Consistent marginals for the spin-3/2 Heisenberg chain with three-site exchange

Each site n ∈ ℤ has a spin Sₙ of length 3/2 (ħ = 1), and

H = Σₙ [Sₙ·Sₙ₊₁ + 0.5 {Sₙ·Sₙ₊₁, Sₙ₊₁·Sₙ₊₂}],

where braces are an anticommutator. Bound the ground-state energy per site, e, by requiring a cluster's density matrix to look translation invariant.

Gaps and percentages come from the printed, rounded numbers, unless stated otherwise.

On S₁…S₅, sharing each term equally among its copies gives

K = (1/4) (S₁·S₂ + S₂·S₃ + S₃·S₄ + S₄·S₅) + (1/6) ({S₁·S₂, S₂·S₃} + {S₂·S₃, S₃·S₄} + {S₃·S₄, S₄·S₅}),

whose translates add up to H. The lowest sectors of K begin at −5.868 for total spin ½ (20 multiplets), −6.9007 for 3/2 (34) and −6.025 for 5/2 (36). So e ≥ −6.9007 (bounds are verified and rounded outwards). Averaged over translations, the true state has the same reduced density matrix (marginal) on S₁…S₄ and S₂…S₅, and minimizing ⟨K⟩ under that condition raises the bound to −6.8428. To see what matters, each row below requires one more operator to have the same mean on all its copies in the cluster. Each was picked for its gain and simplicity, from up to 13 tried at that step. Any last rows that gained almost nothing are left out.

operator | copies' means in the previous optimal density matrix | e ≥ | part of the full gain so far | lost if only this row is dropped (from unrounded values)
(Sₙ·Sₙ₊₂)³ | −22.82, −19.33, −22.82 | −6.8714 | 51% | 16%
Sₙ·Sₙ₊₂ | −2.38, −2.52, −2.38 | −6.8587 | 73% | 4%
(Sₙ·Sₙ₊₁)² | 7.72, 7.53, 7.53, 7.72 | −6.8500 | 88% | 17%
{Sₙ·Sₙ₊₁, Sₙ₊₁·Sₙ₊₂} (anticommutator) | −12.658, −12.712, −12.658 | −6.8487 | 90% | 2%

The multipliers of these conditions add terms that cancel between translates. Rounded, they give the certificate

K′ = 0.25 S₁·S₂ + 0.25 S₂·S₃ + 0.25 S₃·S₄ + 0.25 S₄·S₅ + 0.19 {S₁·S₂, S₂·S₃} + 0.121 {S₂·S₃, S₃·S₄} + 0.189 {S₃·S₄, S₄·S₅} − 0.002 (S₁·S₃)³ + 0.004 (S₂·S₄)³ − 0.002 (S₃·S₅)³ + 0.092 S₁·S₃ − 0.186 S₂·S₄ + 0.094 S₃·S₅ + 0.054 (S₁·S₂)² − 0.054 (S₂·S₃)² − 0.054 (S₃·S₄)² + 0.054 (S₄·S₅)².

The lowest sectors of K′ begin at −5.871 for total spin ½, −6.85174 for 3/2 and −6.081 for 5/2. So e ≥ −6.8518. The last row's −6.8487 uses the multipliers before rounding, and the full −6.8428 uses all the conditions, in separate certificates.

Matrix-product states of bond dimension χ give e ≤ −6.131 (χ = 2), −6.446 (χ = 4), −6.488 (χ = 8), −6.506 (χ = 16) and −6.510 (χ = 32). The best product state found has −5.063, so the correlation energy is about 1.447. The table's three lower bounds impose no condition, equal means for the terms of H, and equal marginals. The gap from the third to −6.510 is given relative to the correlation energy.

cluster | states | no condition | terms of H | marginals | gap | time
S₁S₂S₃ | 64 | −7.487 | −7.487 | −7.487 | 68% | 0.1 s
S₁…S₄ | 256 | −8.215 | −7.487 | −7.487 | 68% | 0.2 s
S₁…S₅ | 1024 | −6.9007 | −6.880 | −6.8428 | 23% | 0.5 s
S₁…S₆ | 4096 | −7.435 | −6.781 | −6.700 | 13% | 5 s

Hence −6.700 ≤ e ≤ −6.510. The lower bound comes from the marginals on S₁…S₆, by a separate certificate that is not printed. On S₁…S₆, operators outside H close 30% of the gap left at −6.781.

uncertified mean | optimum on 5 spins | on 6 | trial state
Sₙ·Sₙ₊₁ | −0.509 | −0.520 | −0.510
{Sₙ·Sₙ₊₁, Sₙ₊₁·Sₙ₊₂} | −12.667 | −12.359 | −12.001
(Sₙ·Sₙ₊₂)³ | −23.715 | −22.758 | −21.570
Sₙ·Sₙ₊₂ | −2.422 | −2.345 | −2.238
(Sₙ·Sₙ₊₁)² | 7.611 | 7.547 | 7.417

The optimum has entropy 3.00 bits on S₁…S₅ but 3.55 on S₁…S₄, a drop that no translation-invariant state can have. On S₁…S₆ the drop is 0.48 bits.

With coefficient g on O = {Sₙ·Sₙ₊₁, Sₙ₊₁·Sₙ₊₂}, equal marginals within S₁…S₅ and freshly optimized trial states with χ ≤ 16 give:

g | e ≥ | e ≤ | product state | gap | ⟨O⟩ at the optimum | in the trial state
0.25 | −3.701 | −3.538 | −2.531 | 16% | −12.356 | −11.612
0.5 | −6.8428 | −6.506 | −5.063 | 23% | −12.667 | −11.992
0.75 | −10.018 | −9.513 | −7.594 | 26% | −12.718 | −12.055
1 | −13.200 | −12.530 | −10.125 | 28% | −12.735 | −12.076
1.5 | −19.571 | −18.572 | −15.188 | 30% | −12.747 | −12.091